Consistent marginals for the XY chain in a transverse field

Each site n ∈ ℤ has a spin ½, with Pauli matrices Xₙ, Yₙ, Zₙ, and

H = Σₙ [−XₙXₙ₊₁ − 0.25 YₙYₙ₊₁ − 1.5 Zₙ].

Bound the ground-state energy per site, e, by requiring a cluster's density matrix to look translation invariant.

Gaps and percentages come from the printed, rounded numbers.

On sites 1, 2, 3, sharing each term equally among its copies gives

K = −(1/2) (X₁X₂ + X₂X₃ + Z₁ + Z₂ + Z₃) − (1/8) (Y₁Y₂ + Y₂Y₃),

whose translates add up to H. The sectors of K begin at −1.65673 for even parity of the number of steps down from all spins up and −1.433 for odd. The lowest is a root of 32λ³ + 16λ² − 74λ − 21. So e ≥ −1.6568 (bounds are verified and rounded outwards). Averaged over translations, the true state has the same reduced density matrix (marginal) on sites 1, 2 and on 2, 3, and minimizing ⟨K⟩ under that condition raises the bound to −1.6432. To see what matters, each row below requires one more operator to have the same mean on all its copies in the cluster. Each was picked for its gain and simplicity, from up to 13 tried at that step.

operator | copies' means in the previous optimal density matrix | e ≥ | part of the full gain so far
Zₙ | 0.894, 0.841, 0.894 | −1.6432 | 100%

The multipliers of these conditions add terms that cancel between translates. Rounded, they give the certificate

K′ = −0.5 X₁X₂ − 0.5 X₂X₃ − 0.125 Y₁Y₂ − 0.125 Y₂Y₃ − 0.25 Z₁ − Z₂ − 0.25 Z₃.

On ↑↑↑, ↑↓↓, ↓↑↓, ↓↓↑ the matrix is [[−1.5, −0.375, 0, −0.375], [−0.375, 1, −0.625, 0], [0, −0.625, −0.5, −0.625], [−0.375, 0, −0.625, 1]]. The sectors of K′ begin at −1.6435 for even parity and −1.487 for odd. The lowest is a root of 16λ³ + 16λ² − 37λ − 33. So e ≥ −1.6435. The last row's −1.6432 uses the multipliers before rounding, in a separate certificate.

On sites 1…4, equal shares give −1.6462, and equal marginals on 1, 2, 3 and on 2, 3, 4 give −1.6276.

operator | copies' means in the previous optimal density matrix | e ≥ | part of the full gain so far
Zₙ | 0.906, 0.835, 0.835, 0.906 | −1.6308 | 83%
XₙXₙ₊₁ | 0.407, 0.339, 0.407 | −1.6276 | 100%

Rounded, the multipliers of these conditions give

K″ = −0.3 X₁X₂ − 0.4 X₂X₃ − 0.3 X₃X₄ − 0.1 Y₁Y₂ − 0.05 Y₂Y₃ − 0.1 Y₃Y₄ − 0.15 Z₁ − 0.6 Z₂ − 0.6 Z₃ − 0.15 Z₄.

The sectors of K″ begin at −1.627902 for even parity and −1.534 for odd. So e ≥ −1.62791. The last row's −1.6276 uses the multipliers before rounding, in a separate certificate.

Matrix-product states of bond dimension χ give e ≤ −1.6102 (χ = 2) and −1.6103 (χ = 4 to 32). The best product state found has −1.5625, so the correlation energy is about 0.0478. The table's three lower bounds impose no condition, equal means for the terms of H, and equal marginals. The gap from the third to −1.6103 is given relative to the correlation energy.

cluster | states | no condition | terms of H | marginals | gap | time
1, 2 | 4 | −1.678 | −1.678 | −1.678 | 142% | 0.4 s
1, 2, 3 | 8 | −1.6568 | −1.6432 | −1.6432 | 69% | 0.02 s
1…4 | 16 | −1.6462 | −1.6276 | −1.6276 | 36% | 0.02 s
1…5 | 32 | −1.640 | −1.6200 | −1.6200 | 20% | 0.03 s
1…6 | 64 | −1.635 | −1.6160 | −1.6160 | 12% | 0.06 s
1…7 | 128 | −1.632 | −1.6138 | −1.6138 | 7.3% | 0.5 s

Hence −1.6138 ≤ e ≤ −1.6103. The lower bound comes from the marginals on sites 1…7, by a separate certificate that is not printed. On sites 1…7, operators outside H add nothing to the digits of −1.6138.

uncertified mean | optimum on 3 spins | on 7 | trial state
XₙXₙ₊₁ | 0.410 | 0.347 | 0.324
YₙYₙ₊₁ | −0.278 | −0.213 | −0.220
Zₙ | 0.869 | 0.880 | 0.894

The optimum has entropy under 0.01 bits on sites 1, 2, 3 but 0.35 on 1, 2, a drop that no translation-invariant state can have. On 1…7 the drop is 0.33 bits.

With coefficient g on O = Zₙ, equal marginals within sites 1…6 and freshly optimized trial states with χ ≤ 16 give:

g | e ≥ | e ≤ | product state | gap | ⟨O⟩ at the optimum | in the trial state
−0.375 | −1.0482 | −1.0471 | −1.0352 | 9.2% | 0.175 | 0.169
−0.75 | −1.14447 | −1.14407 | −1.14063 | 12% | 0.351 | 0.353
−1.5 | −1.6160 | −1.6103 | −1.5625 | 12% | 0.876 | 0.894
−2.25 | −2.31717 | −2.31649 | −2.25000 | 1.0% | 0.965 | 0.966
−3 | −3.04862 | −3.04846 | −3.00000 | 0.33% | 0.982 | 0.983